Effective mass along ∇x from the ground state's density, in a face-centred orthorhombic lattice with space group Fmm2

In the infinite continuum, H = −∇² + (∇²√ρ)/√ρ has ground state √ρ, where

ρ = 1 + 0.8 C₁ + 0.2 C₂
C₁ = cos x cos y cos z
C₂ = sin 2z

The coordinates are the phases of the reciprocal basis vectors, in which ∇² = ∂x² + 0.75∂y² + 1.25∂z². For small k along ∇x the lowest band is φ|k|². Bound φ = m/m*, which is also a mean-field condensate's superfluid fraction at this density.

Bounds are rounded outwards (lower ones down, upper ones up). Percentages come from the printed numbers.

For periodic u, the state √ρ exp(iκ(x + u)) has energy κ²J, where J = ⟨ρ|∇(x + u)|²⟩ is a mean over the cell. The best u is exact to order κ², so φ = min J. Subdividing the cell proves 0.11 ≤ ρ ≤ 1.89, so φ ≥ 0.11. By Cauchy–Schwarz, any conserved current also gives a lower bound. A uniform one gives φ ≥ 1/⟨1/ρ⟩ ≥ 0.85, and straight streamlines (Leggett) the mean of each line's harmonic mean, φ ≥ 0.90. At fixed x, ρ averages to 1, so no u(x) improves on φ ≤ 1.

Any u has a residual r = ∇·ρ∇(x + u), and correcting it would lower J by exactly ⟨r (−∇·ρ∇)⁻¹ r⟩. Replacing ρ there by its extremes puts the minimum between J − R/0.11 and J − R/1.89, where R = ⟨r (−∇²)⁻¹ r⟩. These seven waves are needed, with −∇²f = tf:

wave | t | mean square
f₁ = sin x cos y cos z | 3 | 1/8
f₂ = sin x cos y sin z | 3 | 1/8
f₃ = sin 2x | 4 | 1/2
f₄ = sin 2x cos 2y | 7 | 1/4
f₅ = sin 2x cos 2z | 9 | 1/4
f₆ = sin 2x cos 2y cos 2z | 12 | 1/8
f₇ = sin x cos y sin 3z | 13 | 1/8

∇x·∇C₁ = −f₁ and ∇x·∇C₂ = 0. So u = 0 has r = −0.8 f₁ and R = 0.8²×(1/8)/3 ≈ 0.02667, giving 0.757 ≤ φ ≤ 0.986, which gains nothing from below. Next vary u in f₁.

−∇·(C₁∇f₁) = (1/4) f₃ + (7/16) f₄ + (9/16) f₅ + (3/4) f₆
−∇·(C₂∇f₁) = (1/4) f₂ + (11/4) f₇

With coefficient c₁, J = 1 + 0.2 c₁ + 0.375 c₁². Near its minimum, u = −0.27 f₁ has J ≈ 0.9733 and
r = 0.01 f₁ + 0.0135 f₂ + 0.054 f₃ + 0.0945 f₄ + 0.1215 f₅ + 0.162 f₆ + 0.1485 f₇.
Then R ≈ 0.00159 (its largest parts being 26% from f₅, 23% from f₃ and 20% from f₄), so 0.958 ≤ φ ≤ 0.973. The best u has the symmetry of ∇x·∇ρ, and all such waves up to a cutoff give:

symmetrized waves in u | J ≤ | φ ≥ | φ ≤ | width/(1 − φ) | time
2 with t ≤ 3 | 0.974 | 0.959 | 0.973 | 49% | 1 ms
8 with t ≤ 9 | 0.9723 | 0.9664 | 0.9719 | 19% | 0.9 ms
18 with t ≤ 17 | 0.97149 | 0.97071 | 0.97144 | 2.5% | 1 ms
40 with t ≤ 28 | 0.97138 | 0.97122 | 0.97137 | 0.52% | 9 ms
89 with t ≤ 48 | 0.971351 | 0.971318 | 0.971349 | 0.11% | 2 ms
198 with t ≤ 83 | 0.9713451 | 0.9713417 | 0.9713449 | 0.011% | 8 ms
444 with t ≤ 141 | 0.97134440 | 0.97134420 | 0.97134439 | 0.00066% | 24 ms

So 1.02950097 ≤ m*/m ≤ 1.02950118. Second order in ρ − 1 gives 1 − 0.02667, which is provably too high, by about 6.9% of 1 − φ. Along ∇y, φ lies in [0.9786, 0.9787], so that direction is lighter. Along ∇z, φ lies in [0.9412, 0.9413], so that direction is heavier.

Changing the modulation gives:

ρ | second order | certified φ
1 + 0.4 C₁ + 0.1 C₂ | 0.9933 | [0.9932, 0.9933]
1 + 0.2 C₂ | 1 | 1
1 + 0.8 C₁ | 0.9733 | [0.9716, 0.9717]